Bazley against Temple for (μ⁻, μ⁻, ¹⁶O)

With rounded mass ratios and Coulomb forces alone, (μ⁻, μ⁻, ¹⁶O) has masses 1, 1 and 140 and charges −1, −1 and 8. In the 3D continuum (ħ = 1),
H = p₁²/2 + p₂²/2 + p₃²/280 + 1/r₁₂ − 8/r₁₃ − 8/r₂₃.
E is the bottom of the spectrum at zero total momentum, with no exchange symmetry imposed.

Final and intermediate bounds are rounded outwards (lower ones down, upper ones up). Gaps come from the printed bounds.

1. Bazley's projection. Dropping p₃²/280 leaves the masses 1 and 1 around a fixed centre. Without 1/r₁₂ the ground state is exp(−8r₁₃ − 8r₂₃), at −32 − 32 = −64, and the next level is 24 higher. That alone gives E ≥ −64. The bare ground state has ⟨r₁₂⟩ = 35/(16·8) = 35/128, so by Cauchy–Schwarz 1/r₁₂ is at least 1/(35/128) times its projector. That lifts this one state and leaves the next level where it is.
E ≥ −64 + min(1/(35/128), 24) = −2112/35 ≥ −60.343. It also shows that H's second level is at least −40.

2. Unscreened exponents. For ψ = exp(−7.94r₁₃ − 7.94r₂₃),
Hψ/ψ = −22222869/350000 − 23/(7000r₁₃) − 23/(7000r₂₃) + 1/r₁₂ − (157609/350000)·cos θ, with θ the angle at 3.
1/r₁₃ has mean and standard deviation 7.94, and 1/r₂₃ has 7.94; cos θ has mean 0 and variance 1/3. These are independent.
⟨1/r₁₂⟩ = 5·7.94/8 = 4.9625
⟨1/r₁₂²⟩ = 2·7.94²/3 ≈ 42.0291, so Var(1/r₁₂) ≈ 17.403
⟨1/(r₁₂r₁₃)⟩ = ⟨1/(r₁₂r₂₃)⟩ = 3·7.94²/4 = 47.2827, so each covariance is about 7.8805
⟨cos θ/r₁₂⟩ = 7.94/8 = 0.9925
H's mean is −22222869/350000 − (23/7000)·7.94 − (23/7000)·7.94 + 4.9625, between −58.584 and −58.583, so E ≤ −58.583. Its variance, about ((23/7000)·7.94)² + ((23/7000)·7.94)² + (157609/350000)²/3 + 17.403 − (23/3500)·7.8805 − (23/3500)·7.8805 − (157609/175000)·0.9925, is at most 16.48.
Temple's inequality, mean − variance/(second level − mean), gives E ≥ −58.584 − 16.48/(58.583 − 40) ≥ −59.471.

3. Screened exponents. For ψ = exp(−7.6r₁₃ − 7.6r₂₃),
Hψ/ψ = −50901/875 − 121/(350r₁₃) − 121/(350r₂₃) + 1/r₁₂ − (361/875)·cos θ.
1/r₁₃ has mean and standard deviation 7.6, and 1/r₂₃ has 7.6.
⟨1/r₁₂⟩ = 5·7.6/8 = 4.75
⟨1/r₁₂²⟩ = 2·7.6²/3 ≈ 38.5067, so Var(1/r₁₂) ≈ 15.944
⟨1/(r₁₂r₁₃)⟩ = ⟨1/(r₁₂r₂₃)⟩ = 3·7.6²/4 = 43.32, so each covariance is about 7.22
⟨cos θ/r₁₂⟩ = 7.6/8 = 0.95
H's mean is −50901/875 − (121/350)·7.6 − (121/350)·7.6 + 4.75, between −58.678 and −58.677, so E ≤ −58.677. Its variance, about ((121/350)·7.6)² + ((121/350)·7.6)² + (361/875)²/3 + 15.944 − (121/175)·7.22 − (121/175)·7.22 − (722/875)·0.95, is at most 19.04.
Temple's inequality gives E ≥ −58.678 − 19.04/(58.677 − 40) ≥ −59.698.

4. Retuned exponents, aimed at Temple's bound. For ψ = exp(−7.8r₁₃ − 7.8r₂₃),
Hψ/ψ = −214461/3500 − 101/(700r₁₃) − 101/(700r₂₃) + 1/r₁₂ − (1521/3500)·cos θ.
1/r₁₃ has mean and standard deviation 7.8, and 1/r₂₃ has 7.8.
⟨1/r₁₂⟩ = 5·7.8/8 = 4.875
⟨1/r₁₂²⟩ = 2·7.8²/3 = 40.56, so Var(1/r₁₂) ≈ 16.794
⟨1/(r₁₂r₁₃)⟩ = ⟨1/(r₁₂r₂₃)⟩ = 3·7.8²/4 = 45.63, so each covariance is about 7.605
⟨cos θ/r₁₂⟩ = 7.8/8 = 0.975
H's mean is −214461/3500 − (101/700)·7.8 − (101/700)·7.8 + 4.875, between −58.651 and −58.650, so E ≤ −58.650. Its variance, about ((101/700)·7.8)² + ((101/700)·7.8)² + (1521/3500)²/3 + 16.794 − (101/350)·7.605 − (101/350)·7.605 − (1521/1750)·0.975, is at most 14.16.
Temple's inequality gives E ≥ −58.651 − 14.16/(58.650 − 40) ≥ −59.411.

Result: −59.411 ≤ E ≤ −58.677. Relative to the trial state's total binding, 58.677, the gaps are 9.1% (no repulsion), 2.8% (Bazley), 1.4% (Temple, unscreened exponents), 1.7% (Temple, screened exponents) and 1.3% (Temple, retuned exponents). A large basis gives −58.731 (uncertified), 0.68 above the lower bound and 0.054 below the upper. By Eckart's inequality, the ground state's weight in exp(−7.6r₁₃ − 7.6r₂₃) is at least (58.677 − 40)/(59.411 − 40) ≥ 0.962.

Second case. With rounded mass ratios and Coulomb forces alone, (π⁻, π⁻, ¹⁶O) has masses 1, 1 and 107 and charges −1, −1 and 8. In the 3D continuum (ħ = 1),
H = p₁²/2 + p₂²/2 + p₃²/214 + 1/r₁₂ − 8/r₁₃ − 8/r₂₃.

1. Bazley's projection. Dropping p₃²/214 leaves the masses 1 and 1 around a fixed centre. Without 1/r₁₂ the ground state is exp(−8r₁₃ − 8r₂₃), at −32 − 32 = −64, and the next level is 24 higher. That alone gives E ≥ −64. The bare ground state has ⟨r₁₂⟩ = 35/(16·8) = 35/128, so by Cauchy–Schwarz 1/r₁₂ is at least 1/(35/128) times its projector.
E ≥ −64 + min(1/(35/128), 24) = −2112/35 ≥ −60.343. It also shows that H's second level is at least −40.

2. Unscreened exponents. For ψ = exp(−7.93r₁₃ − 7.93r₂₃),
Hψ/ψ = −16978923/267500 + 11/(2675r₁₃) + 11/(2675r₂₃) + 1/r₁₂ − (628849/1070000)·cos θ, with θ the angle at 3.
1/r₁₃ has mean and standard deviation 7.93, and 1/r₂₃ has 7.93; cos θ has mean 0 and variance 1/3. These are independent.
⟨1/r₁₂⟩ = 5·7.93/8 = 4.95625
⟨1/r₁₂²⟩ = 2·7.93²/3 ≈ 41.9233, so Var(1/r₁₂) ≈ 17.359
⟨1/(r₁₂r₁₃)⟩ = ⟨1/(r₁₂r₂₃)⟩ = 3·7.93²/4 ≈ 47.1637, so each covariance is about 7.8606
⟨cos θ/r₁₂⟩ = 7.93/8 = 0.99125
H's mean is −16978923/267500 + (11/2675)·7.93 + (11/2675)·7.93 + 4.95625, between −58.452 and −58.451, so E ≤ −58.451. Its variance, about ((11/2675)·7.93)² + ((11/2675)·7.93)² + (628849/1070000)²/3 + 17.359 + (22/2675)·7.8606 + (22/2675)·7.8606 − (628849/535000)·0.99125, is at most 16.45.
Temple's inequality, mean − variance/(second level − mean), gives E ≥ −58.452 − 16.45/(58.451 − 40) ≥ −59.344.

3. Screened exponents. For ψ = exp(−7.6r₁₃ − 7.6r₂₃),
Hψ/ψ = −155952/2675 − 176/(535r₁₃) − 176/(535r₂₃) + 1/r₁₂ − (1444/2675)·cos θ.
1/r₁₃ has mean and standard deviation 7.6, and 1/r₂₃ has 7.6.
⟨1/r₁₂⟩ = 5·7.6/8 = 4.75
⟨1/r₁₂²⟩ = 2·7.6²/3 ≈ 38.5067, so Var(1/r₁₂) ≈ 15.944
⟨1/(r₁₂r₁₃)⟩ = ⟨1/(r₁₂r₂₃)⟩ = 3·7.6²/4 = 43.32, so each covariance is about 7.22
⟨cos θ/r₁₂⟩ = 7.6/8 = 0.95
H's mean is −155952/2675 − (176/535)·7.6 − (176/535)·7.6 + 4.75, between −58.551 and −58.550, so E ≤ −58.550. Its variance, about ((176/535)·7.6)² + ((176/535)·7.6)² + (1444/2675)²/3 + 15.944 − (352/535)·7.22 − (352/535)·7.22 − (2888/2675)·0.95, is at most 18.02.
Temple's inequality gives E ≥ −58.551 − 18.02/(58.550 − 40) ≥ −59.523.

4. Retuned exponents, aimed at Temple's bound. For ψ = exp(−7.8r₁₃ − 7.8r₂₃),
Hψ/ψ = −164268/2675 − 68/(535r₁₃) − 68/(535r₂₃) + 1/r₁₂ − (1521/2675)·cos θ.
1/r₁₃ has mean and standard deviation 7.8, and 1/r₂₃ has 7.8.
⟨1/r₁₂⟩ = 5·7.8/8 = 4.875
⟨1/r₁₂²⟩ = 2·7.8²/3 = 40.56, so Var(1/r₁₂) ≈ 16.794
⟨1/(r₁₂r₁₃)⟩ = ⟨1/(r₁₂r₂₃)⟩ = 3·7.8²/4 = 45.63, so each covariance is about 7.605
⟨cos θ/r₁₂⟩ = 7.8/8 = 0.975
H's mean is −164268/2675 − (68/535)·7.8 − (68/535)·7.8 + 4.875, between −58.517 and −58.516, so E ≤ −58.516. Its variance, about ((68/535)·7.8)² + ((68/535)·7.8)² + (1521/2675)²/3 + 16.794 − (136/535)·7.605 − (136/535)·7.605 − (3042/2675)·0.975, is at most 13.90.
Temple's inequality gives E ≥ −58.517 − 13.90/(58.516 − 40) ≥ −59.268.

Result: −59.268 ≤ E ≤ −58.550. Relative to the trial state's total binding, 58.550, the gaps are 9.3% (no repulsion), 3.1% (Bazley), 1.4% (Temple, unscreened exponents), 1.7% (Temple, screened exponents) and 1.2% (Temple, retuned exponents). A large basis gives −58.601 (uncertified). By Eckart's inequality, the ground state's weight in exp(−7.6r₁₃ − 7.6r₂₃) is at least (58.550 − 40)/(59.268 − 40) ≥ 0.962.